Consistent marginals for the spin-1 XXZ J₁–J₂ chain with single-ion anisotropy

Each site n ∈ ℤ has a spin Sₙ of length 1 (ħ = 1), and

H = Σₙ [SˣₙSˣₙ₊₁ + SʸₙSʸₙ₊₁ + 0.5 SᶻₙSᶻₙ₊₁ + 2 (SˣₙSˣₙ₊₂ + SʸₙSʸₙ₊₂) + SᶻₙSᶻₙ₊₂ + (Sᶻₙ)²].

Bound the ground-state energy per site, e, by requiring a cluster's density matrix to look translation invariant.

Gaps and percentages come from the printed, rounded numbers, unless stated otherwise.

On S₁…S₅, sharing each term equally among its copies gives

K = (1/4) (Sˣ₁Sˣ₂ + Sʸ₁Sʸ₂ + Sˣ₂Sˣ₃ + Sʸ₂Sʸ₃ + Sˣ₃Sˣ₄ + Sʸ₃Sʸ₄ + Sˣ₄Sˣ₅ + Sʸ₄Sʸ₅) + (1/8) (Sᶻ₁Sᶻ₂ + Sᶻ₂Sᶻ₃ + Sᶻ₃Sᶻ₄ + Sᶻ₄Sᶻ₅) + (2/3) (Sˣ₁Sˣ₃ + Sʸ₁Sʸ₃ + Sˣ₂Sˣ₄ + Sʸ₂Sʸ₄ + Sˣ₃Sˣ₅ + Sʸ₃Sʸ₅) + (1/3) (Sᶻ₁Sᶻ₃ + Sᶻ₂Sᶻ₄ + Sᶻ₃Sᶻ₅) + (1/5) [(Sᶻ₁)² + (Sᶻ₂)² + (Sᶻ₃)² + (Sᶻ₄)² + (Sᶻ₅)²],

whose translates add up to H. The lowest sectors of K begin at −2.491 for total Sᶻ = 0 (51 states), −2.292 for ±1 (45) and −1.761 for ±2 (30). So e ≥ −2.491 (bounds are verified and rounded outwards). Averaged over translations, the true state has the same reduced density matrix (marginal) on S₁…S₄ and S₂…S₅, and minimizing ⟨K⟩ under that condition raises the bound to −2.217. To see what matters, each row below requires one more operator to have the same mean on all its copies in the cluster. Each was picked for its gain and simplicity, from up to 13 tried at that step.

operator | copies' means in the previous optimal density matrix | e ≥ | part of the full gain so far | lost if only this row is dropped (from unrounded values)
(Sₙ·Sₙ₊₂)² | 2.76, 3.82, 2.76 | −2.335 | 57% | 65%
(Sᶻₙ)² | 0.34, 0.45, 0.50, 0.45, 0.34 | −2.269 | 81% | 29%
SˣₙSˣₙ₊₁ + SʸₙSʸₙ₊₁ | −0.29, 0.03, 0.03, −0.29 | −2.246 | 89% | 1%
SᶻₙSᶻₙ₊₁ | −0.09, 0.003, 0.003, −0.09 | −2.239 | 92% | 4%
SˣₙSˣₙ₊₁(Sᶻₙ₊₂)² + SʸₙSʸₙ₊₁(Sᶻₙ₊₂)² | −0.030, −0.023, 0.025 | −2.235 | 93% | 1%

The multipliers of these conditions add terms that cancel between translates. Rounded, they give the certificate

K′ = 0.22 (Sˣ₁Sˣ₂ + Sʸ₁Sʸ₂) + 0.32 (Sˣ₂Sˣ₃ + Sʸ₂Sʸ₃) + 0.26 (Sˣ₃Sˣ₄ + Sʸ₃Sʸ₄) + 0.2 (Sˣ₄Sˣ₅ + Sʸ₄Sʸ₅) + 0.02 Sᶻ₁Sᶻ₂ + 0.24 Sᶻ₂Sᶻ₃ + 0.22 Sᶻ₃Sᶻ₄ + 0.02 Sᶻ₄Sᶻ₅ + 0.66 (Sˣ₁Sˣ₃ + Sʸ₁Sʸ₃) + 0.68 (Sˣ₂Sˣ₄ + Sʸ₂Sʸ₄) + 0.66 (Sˣ₃Sˣ₅ + Sʸ₃Sʸ₅) + 0.34 Sᶻ₁Sᶻ₃ + 0.32 Sᶻ₂Sᶻ₄ + 0.34 Sᶻ₃Sᶻ₅ − 0.24 (Sᶻ₁)² + 0.26 (Sᶻ₂)² + 0.94 (Sᶻ₃)² + 0.26 (Sᶻ₄)² − 0.22 (Sᶻ₅)² − 0.08 (S₁·S₃)² + 0.16 (S₂·S₄)² − 0.08 (S₃·S₅)² − 0.1 [Sˣ₁Sˣ₂(Sᶻ₃)² + Sʸ₁Sʸ₂(Sᶻ₃)²] − 0.02 [Sˣ₂Sˣ₃(Sᶻ₄)² + Sʸ₂Sʸ₃(Sᶻ₄)²] + 0.12 [Sˣ₃Sˣ₄(Sᶻ₅)² + Sʸ₃Sʸ₄(Sᶻ₅)²].

The lowest sectors of K′ begin at −2.237 for total Sᶻ = 0, −2.250 for ±1 and −2.246 for ±2. So e ≥ −2.250. The last row's −2.235 uses the multipliers before rounding, and the full −2.217 uses all the conditions, in separate certificates.

Matrix-product states of bond dimension χ give e ≤ −1.741 (χ = 2), −1.929 (χ = 4), −1.962 (χ = 8), −1.973 (χ = 16) and −1.979 (χ = 32). The best product state found has −1.593, so the correlation energy is about 0.386. The table's three lower bounds impose no condition, equal means for the terms of H, and equal marginals. The gap from the third to −1.979 is given relative to the correlation energy.

cluster | states | no condition | terms of H | marginals | gap | time
S₁S₂S₃ | 27 | −3.006 | −2.836 | −2.836 | 222% | 0.07 s
S₁…S₄ | 81 | −2.933 | −2.834 | −2.829 | 220% | 0.1 s
S₁…S₅ | 243 | −2.491 | −2.235 | −2.217 | 62% | 0.4 s

Hence −2.217 ≤ e ≤ −1.979. The lower bound comes from the marginals on S₁…S₅, by a separate certificate that is not printed. On S₁…S₅, operators outside H close 7% of the gap left at −2.235.

uncertified mean | optimum on 5 spins | trial state
SˣₙSˣₙ₊₁ + SʸₙSʸₙ₊₁ | −0.011 | −0.058
SᶻₙSᶻₙ₊₁ | −0.014 | −0.017
SˣₙSˣₙ₊₂ + SʸₙSʸₙ₊₂ | −1.207 | −1.088
SᶻₙSᶻₙ₊₂ | −0.215 | −0.194
(Sᶻₙ)² | 0.431 | 0.458
(Sₙ·Sₙ₊₂)² | 2.561 | 2.372
SˣₙSˣₙ₊₁(Sᶻₙ₊₂)² + SʸₙSʸₙ₊₁(Sᶻₙ₊₂)² | −0.003 | −0.026

The optimum has entropy 1.42 bits on S₁…S₅ but 2.83 on S₁…S₄, a drop that no translation-invariant state can have.

With coefficient g on O = (Sᶻₙ)², equal marginals within S₁…S₅ and freshly optimized trial states with χ ≤ 16 give:

g | e ≥ | e ≤ | product state | gap | ⟨O⟩ at the optimum | in the trial state
0.25 | −2.557 | −2.338 | −1.939 | 55% | 0.474 | 0.515
0.5 | −2.440 | −2.211 | −1.820 | 59% | 0.460 | 0.496
1 | −2.217 | −1.973 | −1.593 | 64% | 0.431 | 0.456
1.5 | −2.009 | −1.755 | −1.381 | 68% | 0.399 | 0.415
2 | −1.818 | −1.559 | −1.184 | 69% | 0.365 | 0.369